Branching on symmetry in a 2-RDM bound: 9 electrons in 8 orbitals of the vinoxy radical

The vinoxy radical (C₂H₃O, SMILES [CH2]C=O, with its heavy atoms numbered from the left). It lies in the xy plane. Bond lengths in Å: C1–C2 1.41; C2–O 1.23; C1–H4 1.08; C2–H6 1.10. We keep 9 electrons in 8 localized ROHF/6-31G orbitals of the doublet, and freeze the other 14. Filled in the mean field: 1 = σ(C2–H6), 2 = σ(C1–H4), 3 = πz(C2–O), 4 = p(O). Half filled: 5 = pz(C1) − pz(O). Empty: 6 = πz*(C1–C2–O), 7 = σ*(C2–H6), 8 = σ*(C1–H4).

H = Σ h_pq E_pq + ½ Σ (pq|rs)(E_pq E_rs − δ_qr E_ps), where E_pq = a_p†a_q + b_p†b_q, and a and b annihilate up and down electrons. Our bounds are for this finite model, defined by these rounded integrals, with h_pq = h_qp, (pq|rs) = (qp|rs) = (rs|pq) and all others zero. Repulsion integrals under 10 were replaced by their mean field. All energies are in millihartree.
h11 = −3453, h22 = −3180, h33 = −3604, h44 = −3649, h55 = −2925, h66 = −3198, h77 = −2581, h88 = −2251, h12 = 36, h14 = 132, h17 = −365, h18 = 6, h24 = −8, h27 = 7, h28 = −225, h35 = 116, h36 = −96, h47 = −81, h56 = 249, h78 = 53
(11|11) = 696, (11|22) = 220, (11|33) = 362, (11|44) = 303, (11|55) = 274, (11|66) = 432, (11|77) = 640, (11|88) = 223, (22|22) = 694, (22|33) = 236, (22|44) = 215, (22|55) = 441, (22|66) = 288, (22|77) = 223, (22|88) = 644, (33|33) = 535, (33|44) = 549, (33|55) = 308, (33|66) = 485, (33|77) = 368, (33|88) = 232, (44|44) = 757, (44|55) = 282, (44|66) = 451, (44|77) = 320, (44|88) = 210, (55|55) = 479, (55|66) = 354, (55|77) = 273, (55|88) = 429, (66|66) = 515, (66|77) = 431, (66|88) = 285, (77|77) = 636, (77|88) = 225, (88|88) = 649
(13|13) = 14, (16|16) = 31, (17|17) = 159, (25|25) = 36, (28|28) = 158, (34|34) = 24, (35|35) = 56, (36|36) = 134, (37|37) = 10, (46|46) = 12, (47|47) = 20, (56|56) = 73, (58|58) = 21, (67|67) = 22
(11|17) = 13, (11|18) = 30, (11|27) = −16, (11|28) = 35, (11|35) = 16, (11|36) = −103, (11|47) = −40, (11|56) = −38, (22|17) = 34, (22|18) = −18, (22|27) = 26, (22|35) = 54, (22|56) = 92, (33|14) = −16, (33|17) = 76, (33|28) = 24, (33|35) = −76, (33|36) = 51, (33|47) = 33, (33|56) = −92, (44|14) = −18, (44|17) = 50, (44|28) = 12, (44|35) = −118, (44|36) = 134, (44|47) = 76, (44|56) = −110, (55|17) = 42, (55|28) = 93, (55|35) = 45, (55|56) = 73, (66|14) = −13, (66|17) = 103, (66|28) = 47, (66|35) = −21, (66|36) = −30, (66|47) = 11, (66|56) = −55, (66|78) = 10, (77|18) = 27, (77|27) = −16, (77|28) = 34, (77|35) = 11, (77|36) = −92, (77|47) = −38, (77|56) = −41, (88|17) = 33, (88|18) = −18, (88|27) = 23, (88|28) = −16, (88|35) = 53, (88|56) = 89
(13|16) = −21, (13|37) = 10, (13|67) = −15, (14|17) = −20, (16|37) = −15, (16|67) = 23, (17|36) = −36, (17|47) = 11, (17|56) = −14, (17|78) = 12, (25|26) = 17, (25|58) = 24, (25|68) = 12, (26|58) = 11, (28|35) = 20, (28|56) = 32, (28|78) = 10, (34|45) = −10, (34|46) = 15, (35|36) = −64, (35|47) = −22, (35|56) = 49, (36|47) = 37, (36|56) = −22, (37|67) = −13, (47|56) = −14, (58|68) = 11

We want a narrow window on the energy E of the lowest doublet. Does symmetry help more than further positivity conditions? The variational 2-RDM (two-electron reduced density matrix) lower bound, or bootstrap, is a semidefinite program. Its unknowns are the one- and two-body moments (expectation values), and it minimizes ⟨H⟩ under conditions that the true state meets. The moments that it finds, the minimizer, need not be those of any state. They can be taken real, and averaged over spin rotations and the changes of orbitals' signs that leave H unchanged. For an open shell, averaging over rotations makes the program smaller but the bound weaker. We start with the sum rules ⟨N⟩ = 9, ⟨E_pq N⟩ = 9⟨E_pq⟩ and ⟨S²⟩ = ¾, and with ⟨O†O⟩ ≥ 0 for every O that removes two electrons (the P condition), adds two (Q) or moves one (G). Our plan from the start is to branch on a symmetry. In the first step we compare that with some cheap conditions, and then we set a target for the gap. At each later step we try further conditions, going on to larger ones, up to a limit, if none gains much. We shortlist them by their results, and from that list keep the cheapest that meets the target, or else the cheapest that gains at least half as much as the best.

For orbital 1, say, α1 = a1†a1, β1 = b1†b1, α1′ = 1 − α1, n1 = E11, m1 = 2 − n1, q1 = n1 − 1, S1 is its spin, and z1, s1 and d1 project on zero, single and double occupation. A configuration lists the number of electrons in each orbital. The upper bound comes from a trial state, here the lowest doublet eigenvector, at −18109.138. Its main configurations, with their weights rounded down, are 22221000 90.7%, 22121100 2.8%, 22021200 2.1%, 22122000 1.1%, 02221020 0.73%, 20221002 0.70%. Numbers are computed in floating point unless they are called proved. Proved bounds are rounded outwards. Unproved energies and gains can be off by 1 in their last digit, as we round them so that they add up. Working uses the printed numbers, an expectation value given without working uses the unrounded moments, and a 0 may be a small number rounded.

Step 1. P, Q and G give −18124.499, which leaves a gap of 15.361. We show a few of the moments, rounded, in units of 10⁻³. We mostly pick ones that differ a lot from the trial state's, or that a test below depends on.
moment | meaning | trial state | minimizer
d6 | πz*(C1–C2–O) doubly occupied | 23 | 39
m4 | holes in p(O) | 3 | 22
m1n6 | holes in σ(C2–H6) times electrons in πz*(C1–C2–O) | 5 | 29
m3n6 | holes in πz(C2–O) times electrons in πz*(C1–C2–O) | 135 | 159
S5·S6 | spin correlation of orbital 5 and πz*(C1–C2–O) | −19 | −26
E63 | an electron from πz(C2–O) to πz*(C1–C2–O) | −24 | −18
E63E74 | electrons from πz(C2–O) to πz*(C1–C2–O) and from p(O) to σ*(C2–H6) | −78 | −141
Against the trial state, the minimizer changes the terms of H that move no electrons by +20.60. Among the others, it saves most on moving two electrons from πz(C2–O) and p(O) to πz*(C1–C2–O) and σ*(C2–H6) (−4.71), then an electron from πz(C2–O) to πz*(C1–C2–O) (−4.07), then a pair from σ(C2–H6) to σ*(C2–H6) (−3.52).

To find the numbered tests, we scan thousands of simple inequalities at the minimizer, and pick a few that it breaks, favouring short ones with a large estimated gain.

(1) An odd number of electrons in πz(C2–O), orbital 5 and πz*(C1–C2–O) leaves a net spin. With Y = m3 − q5 − n6 and T = S3 + S5 + S6, Y + 2Tz is odd, so its square is at least 1, and averaging over rotations gives 3Y² + 4T² ≥ 3.
⟨Y²⟩ = ⟨1 + m3 + n6 + 2 z3 − s5 + 2 d6 − 2 m3q5 − 2 m3n6 + 2 q5n6⟩ = 1000 + 104 + 97 + 2(35) − 966 + 2(39) − 2(29) − 2(159) + 2(7) = 21
⟨T²⟩ = ⟨¾ s3 + ¾ s5 + ¾ s6 + 2 S3·S5 + 2 S3·S6 + 2 S5·S6⟩ = ¾(34) + ¾(966) + ¾(18) + 2(−9) + 2(2) + 2(−26) = 697.5
⟨3Y² + 4T² − 3⟩ = 3(21) + 4(697.5) − 3000 = −147, which is impossible. The trial state gives 16.5.

Erdahl's T1 condition is ⟨O†O + OO†⟩ ≥ 0 for any sum O of products of three annihilators. The three-body terms cancel. T2 is like T1, but for products of a creator followed by two annihilators. Braces limit O to some orbitals. Three sets in braces give the orbitals for each of O's three factors. We can ask that a few orbitals have a positive reduced density matrix, with only the electron numbers and spins that the other orbitals can complete. Its higher moments are new unknowns, shared with any other condition on those orbitals.
A condition's cost is its number of Lagrange multipliers: one for an equation or inequality, and r(r + 1)/2 for each spin block with r rows, which makes 6304 for P, Q and G. Its least eigenvalue is that of its matrix at the current minimizer, in the moments' units, with a row for each distinct product of operators. Its gain is the rise in the bound when we add it and solve again. A density matrix has a row for each allowed state. Higher moments are chosen to make the least eigenvalue as large as possible, even where kept conditions share them.
To search for good orbitals for a type of condition, we estimate the gains of many choices, solve with up to three of the most promising, and list the best. Other candidates may just take the orbitals of a numbered test. In all we solve with 8 conditions, and list 5.
condition | cost | least eigenvalue | gain
T2 on {5,6} | 39 | −8.8 | 0.242
(1) for every choice of orbitals | 56 | – | 1.093
density matrix of {3,5,6} | 105 | −1.1 | 3.346
T2 on {3,5,6}†{3,5}{3,6} | 276 | −17 | 2.432
T1 on {3,6}{4,5,7}{1,3,4,5,6} | 940 | −6.5 | 2.906

Now consider symmetry. Every term of H changes the number of electrons in {3,5,6} by an even amount, so an eigenstate can be taken to have a definite parity there, which is that of the number of singly occupied orbitals.
{3,5,6} is odd in the trial state, which requires four inequalities. The minimizer does worst on −1 + s3 + s5 + s6 ≥ 0, with ⟨−1 + s3 + s5 + s6⟩ = −1000 + 34 + 966 + 18 = 18, which passes this test.

We can add the density matrix of such a set with both parities, or branch: solve once with only its even states and once with only its odd ones, and take the lower of the two bounds.
orbitals | both parities | even | odd | gain
{3,5,6} | −18121.153 | −18049.554 | −18120.060 | 4.439
As planned, we branch on {3,5,6}, which gains more than the best of the conditions above, though we put a low cap on their cost. The density matrix with both parities already gives 3.346 of that gain. Adding all of T1 instead would gain 11.086 at a cost of 15792. The even branch is already above the trial state, so only the odd one needs more work, and its gap is 10.922. We set a target of 1. From now on, a density matrix keeps only the states that can occur in that branch.

Step 2. The unit is now 10⁻⁴.
moment | meaning | trial state | minimizer
z1 | σ(C2–H6) empty | 84 | 115
z2 | σ(C1–H4) empty | 79 | 113
m2n6 | holes in σ(C1–H4) times electrons in πz*(C1–C2–O) | 25 | 276
n6n8 | electrons in πz*(C1–C2–O) times electrons in σ*(C1–H4) | 22 | 271
E82 | an electron from σ(C1–H4) to σ*(C1–H4) | −77 | −72

(2) W = S1·S3 − S1·S6 vanishes unless σ(C2–H6) has an unpaired electron. If only orbital 3 has one too, W ≥ −¾, and if only 6 has, W ≥ −¼. If both have, W is 0 in the quartet and ±½√3 in the doublets. So, rounding down, W ≥ −⅞ s1.
⟨⅞ s1 + S1·S3 − S1·S6⟩ = ⅞(7) + (−21) − 14 ≈ −28.9, which is impossible. The trial state gives 6.5.

(3) The spin of orbital 5 can couple to σ(C1–H4) only while that holds one electron, and S2·S5 is −¾ in a singlet and ¼ in a triplet. So S2·S5 ≥ −¾ s2.
⟨¾ s2 + S2·S5⟩ = ¾(2) + (−26) = −24.5, which is impossible. The trial state gives 13.1. Mixing in 24.5/37.6 ≈ 65% of the trial state would repair it, so alone it can close at most that much of the gap.

T2′ extends T2 by letting each of its two squares add its own single annihilators, on any of the same orbitals, to O.
We solve with 11 conditions, and list 8.
condition | cost | least eigenvalue | gain
(3) alone | 1 | – | 0.175
(3) for every choice of orbitals | 56 | – | 0.437
T2′ on {2,5} | 81 | −17 | 0.175
density matrix of {1,3,6} | 105 | −1.5 | 0.236
density matrices of {1,6,7} and {2,5,8} | 210 | −3.8 | 3.412
T2 on {2,5,8} | 423 | −54 | 1.624
density matrix of {2,5,6,8} | 937 | −1.6 | 3.624
T1 on {3,6}{4,5,7}{1,3,4,5,6} | 940 | −38 | 1.263
We keep the density matrices of {1,6,7} and {2,5,8}, and the gap falls to 7.510.

Step 3.
moment | meaning | trial state | minimizer
d7 | σ*(C2–H6) doubly occupied | 85 | 108
m2n6 | holes in σ(C1–H4) times electrons in πz*(C1–C2–O) | 25 | 282
n6n8 | electrons in πz*(C1–C2–O) times electrons in σ*(C1–H4) | 22 | 289
S4·S7 | spin correlation of p(O) and σ*(C2–H6) | −21 | −33
E61E73 | electrons from σ(C2–H6) to πz*(C1–C2–O) and from πz(C2–O) to σ*(C2–H6) | 246 | 724

(4) The spin of σ*(C2–H6) can't pair fully with p(O) and πz*(C1–C2–O) at once. They have spin j ≤ 1, and its product with a spin ½ is at least −(j + 1)/2. So S7·(S4 + S6) ≥ −s7.
⟨s7 + S4·S7 + S6·S7⟩ = 34 + (−33) + (−22) = −21, which is impossible. The trial state gives 16.6. So alone it can close at most 21/37.6 ≈ 56% of the gap.

We solve with 9 conditions, and list 6.
condition | cost | least eigenvalue | gain
(4) alone | 1 | – | 0.165
T2 on {4,7} | 39 | −5.5 | 0.067
T2′ on {4,7} | 81 | −5.5 | 0.067
density matrix of {4,6,7} | 105 | −0.74 | 0.296
density matrices of {1,2,3}, {1,3,4}, {1,4,7} and {4,6,7} | 420 | −3.2 | 0.888
density matrix of {2,5,6,8} | 937 | −1.6 | 1.669
We keep the density matrices of {1,2,3}, {1,3,4}, {1,4,7} and {4,6,7}, and the gap falls to 6.622.

Step 4.
moment | meaning | trial state | minimizer
d7 | σ*(C2–H6) doubly occupied | 85 | 107
m2n6 | holes in σ(C1–H4) times electrons in πz*(C1–C2–O) | 25 | 306
n6n8 | electrons in πz*(C1–C2–O) times electrons in σ*(C1–H4) | 22 | 303
E31E76 | electrons from σ(C2–H6) to πz(C2–O) and from πz*(C1–C2–O) to σ*(C2–H6) | 186 | 333
E61E73 | electrons from σ(C2–H6) to πz*(C1–C2–O) and from πz(C2–O) to σ*(C2–H6) | 246 | 709
Against the trial state, the minimizer changes the terms of H that move no electrons by +10.34. Among the others, it saves most on moving two electrons from σ(C2–H6) and πz(C2–O) to πz*(C1–C2–O) and σ*(C2–H6) (−2.28), then two electrons from σ(C1–H4) and orbital 5 to πz*(C1–C2–O) and σ*(C1–H4) (−2.24), then a pair from σ(C2–H6) to σ*(C2–H6) (−1.47).

(5) This tests the amplitude for moving two electrons from σ(C2–H6) and πz*(C1–C2–O) to πz(C2–O) and σ*(C2–H6) with the T2 operators u = b7†a1a7, v = b4†a1a4 and w = b6†a3a7, writing (u,v) for ⟨u†v + vu†⟩.
(u,u) = ⟨α1α7β7′ + α1′α7′β7⟩ = ⟨½ n7 − d7 + ⅔ S1·S7⟩ = ½(261) − 107 + ⅔(−7) ≈ 18.8
(v,v) = ⟨α1α4β4′ + α1′α4′β4⟩ = ⟨½ m4 − z4 + ⅔ S1·S4⟩ = ½(72) − 5 + ⅔(−1) ≈ 30
(w,w) = ⟨α3β6′α7 + α3′β6α7′⟩ = ⟨½ n7 + ¼ m3n6 − ¼ m3n7 − ¼ n6n7 + ⅓ S3·S6 + ⅓ S3·S7 + ⅓ S6·S7⟩ = ½(261) + ¼(1403) − ¼(203) − ¼(181) + ⅓(42) + ⅓(11) + ⅓(−10) ≈ 400
(u,v) = ⟨−a4†b7†b4a7⟩ = ⟨⅔ S4·S7⟩ = ⅔(−30) = −20
(u,w) = ⟨−a3†b7†b6a1⟩ = ⟨−⅓ E31E76 − ⅙ E71E36⟩ = −⅓(333) − ⅙(−123) = −90.5
(v,w) = 0
For O = 6u + 3v + w, (O,O) = 36(18.8) + 9(30) + 400 + 36(−20) + 12(−90.5) + 6(0) ≈ −459, which is impossible. The trial state gives 268.

(6) This tests the amplitude for moving an electron from orbital 5 to πz*(C1–C2–O) with the T1 operators u = a2b6a8, v = a2b5a8, w = b2a5a8 and x = a2b2a5.
(u,u) = ⟨α2β6α8 + α2′β6′α8′⟩ = ⟨½ m2 − ¼ m2n6 − ¼ m2n8 + ¼ n6n8 − ⅓ S2·S6 + ⅓ S2·S8 − ⅓ S6·S8⟩ = 17
(v,v) = ⟨α2β5α8 + α2′β5′α8′⟩ = ⟨¼ m2 + ¼ n8 − ¼ m2q5 − ¼ m2n8 + ¼ q5n8 − ⅓ S2·S5 + ⅓ S2·S8 − ⅓ S5·S8⟩ = 13
(w,w) = ⟨β2α5α8 + β2′α5′α8′⟩ = ⟨¼ m2 + ¼ n8 − ¼ m2q5 − ¼ m2n8 + ¼ q5n8 − ⅓ S2·S5 − ⅓ S2·S8 + ⅓ S5·S8⟩ = 7
(x,x) = ⟨α2β2α5 + α2′β2′α5′⟩ = ⟨½ − ½ m2 + ½ q5 + z2 − ½ m2q5⟩ = 5074
(u,v) = ⟨−b6†b5α2′ + b6†b5α8⟩ = ⟨−⅓ E65m2 + ⅓ E65n8 + ⅙ E62E25 + ⅙ E85E68⟩ = −14
(u,w) = ⟨−a2†b6†b2a5⟩ = ⟨⅙ E65m2 − ⅓ E62E25⟩ = 20
(u,x) = ⟨a8†b6†b2a5⟩ = ⟨⅓ E62E85 + ⅙ E82E65⟩ = −247
(v,w) = ⟨−a2†b5†b2a5⟩ = ⟨⅔ S2·S5⟩ = −6
(v,x) = ⟨a8†b5†b2a5⟩ = ⟨⅙ E82 + ⅙ E82q5 + ⅓ E52E85⟩ = −193
(w,x) = ⟨−a8†a2β2′ + a8†a2α5⟩ = ⟨⅙ E82 − ½ E82m2 + ⅙ E82q5 − ⅙ E52E85⟩ = 63
For O = 12u + 8v − 8w + x, (O,O) = 144(17) + 64(13) + 64(7) + 5074 + 192(−14) − 192(20) + 24(−247) − 128(−6) + 16(−193) − 16(63) = −6982, which is impossible. The trial state gives 2874.

A triangle inequality says that the probabilities of an occupation pattern on three spin orbitals and of its opposite have a nonnegative sum.
We solve with 15 conditions, and list 11.
condition | cost | least eigenvalue | gain
(5) with any coefficients | 6 | −11 | 0.326
(6) with any coefficients | 10 | −25 | 0.185
density matrices of {1,7,8} and {3,7,8} | 210 | −2.0 | 0.178
T2 on {4,6,7}†{1,3}{4,7} | 378 | −11 | 0.342
T2 on {1,7,8} | 423 | −15 | 0.056
T2′ on {1,7,8} | 606 | −15 | 0.065
T1 on {1,2,5,6,8} | 875 | −45 | 0.883
density matrix of {2,5,6,8} | 937 | −1.6 | 1.639
all triangle inequalities | 1120 | −7.2 | 0.009
density matrices of {1,3,6,7} and {2,5,6,8} | 1874 | −1.6 | 2.882
T2′ on {2,5,6,8}†{2,5,8}{2,6,8} | 2380 | −67 | 1.322
We keep the density matrix of {2,5,6,8}, and the gap falls to 4.983.

Step 5.
moment | meaning | trial state | minimizer
d7 | σ*(C2–H6) doubly occupied | 85 | 106
m2n7 | holes in σ(C1–H4) times electrons in σ*(C2–H6) | 4 | 111
m3n7 | holes in πz(C2–O) times electrons in σ*(C2–H6) | 65 | 202
E31E76 | electrons from σ(C2–H6) to πz(C2–O) and from πz*(C1–C2–O) to σ*(C2–H6) | 186 | 337
E61E73 | electrons from σ(C2–H6) to πz*(C1–C2–O) and from πz(C2–O) to σ*(C2–H6) | 246 | 730

(7) This tests the amplitude for moving two electrons from σ(C2–H6) and πz*(C1–C2–O) to πz(C2–O) and σ*(C2–H6) with the T2 operators u = b7†a1a7, v = b4†a1a4, w = b6†a3a7 and x = b3†a3a7.
(u,u) = ⟨α1α7β7′ + α1′α7′β7⟩ = ⟨½ n7 − d7 + ⅔ S1·S7⟩ = 19
(v,v) = ⟨α1α4β4′ + α1′α4′β4⟩ = ⟨½ m4 − z4 + ⅔ S1·S4⟩ = 32
(w,w) = ⟨α3β6′α7 + α3′β6α7′⟩ = ⟨½ n7 + ¼ m3n6 − ¼ m3n7 − ¼ n6n7 + ⅓ S3·S6 + ⅓ S3·S7 + ⅓ S6·S7⟩ = 400
(x,x) = ⟨α3β3′α7 + α3′β3α7′⟩ = ⟨½ m3 − z3 + ⅔ S3·S7⟩ = 242
(u,v) = ⟨−a4†b7†b4a7⟩ = ⟨⅔ S4·S7⟩ = −20
(u,w) = ⟨−a3†b7†b6a1⟩ = ⟨−⅓ E31E76 − ⅙ E71E36⟩ = −92
(u,x) = ⟨−a3†b7†b3a1⟩ = ⟨⅙ E71m3 − ⅓ E73E31⟩ = −3
(v,w) = 0
(v,x) = 0
(w,x) = ⟨b6†b3α3′ − b6†b3α7⟩ = ⟨½ E63m3 − ⅓ E63n7 − ⅙ E73E67⟩ = 85
For O = 14u + 7v + 3w − x, (O,O) = 196(19) + 49(32) + 9(400) + 242 + 196(−20) + 84(−92) − 28(−3) + 42(0) − 14(0) − 6(85) = −2940, which is impossible. The trial state gives 1957.

We solve with 8 conditions, and list 6.
condition | cost | least eigenvalue | gain
(7) with any coefficients | 10 | −12 | 0.402
density matrix of {1,7,8} | 105 | −0.91 | 0.126
T2 on {3,4,6,7}†{1,3}{4,7} | 664 | −13 | 0.470
density matrices of {1,2,7,8} and {1,3,6,7} | 1871 | −0.90 | 1.897
density matrices of {1,3,6,7} and {2,5,6,8} | 1874 | −0.90 | 1.243
T2 on {1,3,6,7} | 2380 | −39 | 0.587
We keep the density matrices of {1,2,7,8} and {1,3,6,7}, and the gap falls to 3.086.

Step 6.
moment | meaning | trial state | minimizer
m4 | holes in p(O) | 35 | 74
S4·S7 | spin correlation of p(O) and σ*(C2–H6) | −21 | −36
S5·S7 | spin correlation of orbital 5 and σ*(C2–H6) | 0 | 40
E31E76 | electrons from σ(C2–H6) to πz(C2–O) and from πz*(C1–C2–O) to σ*(C2–H6) | 186 | 263
E61E73 | electrons from σ(C2–H6) to πz*(C1–C2–O) and from πz(C2–O) to σ*(C2–H6) | 246 | 503

(8) This tests the amplitude for moving two electrons from σ(C2–H6) and πz*(C1–C2–O) to πz(C2–O) and σ*(C2–H6) with the T2 operators u = b7†a1a7, v = b4†a1a4, w = b1†a1a4 and x = b6†a3a7.
(u,u) = ⟨α1α7β7′ + α1′α7′β7⟩ = ⟨½ n7 − d7 + ⅔ S1·S7⟩ = 25
(v,v) = ⟨α1α4β4′ + α1′α4′β4⟩ = ⟨½ m4 − z4 + ⅔ S1·S4⟩ = 30
(w,w) = ⟨α1β1′α4 + α1′β1α4′⟩ = ⟨½ m1 − z1 + ⅔ S1·S4⟩ = 20
(x,x) = ⟨α3β6′α7 + α3′β6α7′⟩ = ⟨½ n7 + ¼ m3n6 − ¼ m3n7 − ¼ n6n7 + ⅓ S3·S6 + ⅓ S3·S7 + ⅓ S6·S7⟩ = 421
(u,v) = ⟨−a4†b7†b4a7⟩ = ⟨⅔ S4·S7⟩ = −24
(u,w) = ⟨−a4†b7†b1a7⟩ = ⟨−⅙ E41n7 − ⅓ E71E47⟩ = 4
(u,x) = ⟨−a3†b7†b6a1⟩ = ⟨−⅓ E31E76 − ⅙ E71E36⟩ = −68
(v,w) = ⟨−b4†b1 + b4†b1α1′ + b4†b1α4′⟩ = ⟨−½ E41 + ½ m4E41 + ½ E41m1⟩ = −1
(v,x) = 0
(w,x) = 0
For O = 6u + 4v − w + x, (O,O) = 36(25) + 16(30) + 20 + 421 + 48(−24) − 12(4) + 12(−68) − 8(−1) + 8(0) − 2(0) = −187, which is impossible. The trial state gives 183. So alone it can close at most 187/370 ≈ 51% of the gap.

We solve with 16 conditions, and list 11.
condition | cost | least eigenvalue | gain
(8) alone | 1 | – | 0.066
density matrices of {1,5,7}, {3,5,7}, {4,5,7} and {5,7,8} | 420 | −3.5 | 0.037
T2 on {1,4,6,7}†{1,3}{4,7} | 664 | −3.7 | 0.076
density matrix of {3,4,6,7} | 937 | −0.14 | 0.521
T2 on {3,4,6,7} | 2380 | −3.7 | 0.096
T1 on {1,3,4,5,6,7} | 2695 | −47 | 0.831
T2 on {1,3,4,5,6,7}†{1,3,4,7}{1,3,4,7} | 5322 | −32 | 0.284
T1 on {1,3,4,5,6,7,8} | 6958 | −49 | 0.879
T2 on {1,3,4,5,6,7}†{1,3,4,6}{1,3,4,6,7} | 12270 | −34 | 0.862
all of T1 | 15792 | −50 | 1.000
T2 on {1,3,4,5,6,7} | 27531 | −47 | 1.430
We keep T1 on {1,3,4,5,6,7}, and the gap falls to 2.255.

We stop here, at our limit of six steps.

The bound falls short of the target. Without branching, the same additions and the density matrix of {3,5,6} with both parities would leave 2.909. For comparison, the odd branch would leave 3.145 with all of T1 at a cost of 15792, or 0.307 with all of T2′ at a cost of 164856.

For the member of the multiplet with Sz = S, which S₊ annihilates, instead of the average over rotations, P, Q and G alone would cost 18200 and leave an energy gap of 7.398.

For the conditions that we kept, the Lagrange multipliers write H as a constant plus terms with nonnegative expectation values (a sum-of-squares certificate, too long to print). Rounding them and the trial state, checking in exact arithmetic and rounding the result outwards proves that the even branch is at least −18049.554, and that −18111.394 ≤ E ≤ −18109.137.
Evaluating the certificate in the trial state shows where the remaining gap is, rounded so as to add up: 0.037 in P, 0.183 in Q, 0.672 in G, 0.421 in the density matrix of {3,5,6}, 0.008 in the density matrices of {1,6,7} and {2,5,8}, 0.039 in the density matrices of {1,2,3}, {1,3,4}, {1,4,7} and {4,6,7}, 0.187 in the density matrix of {2,5,6,8}, 0.264 in the density matrices of {1,2,7,8} and {1,3,6,7} and 0.444 in T1 on {1,3,4,5,6,7}.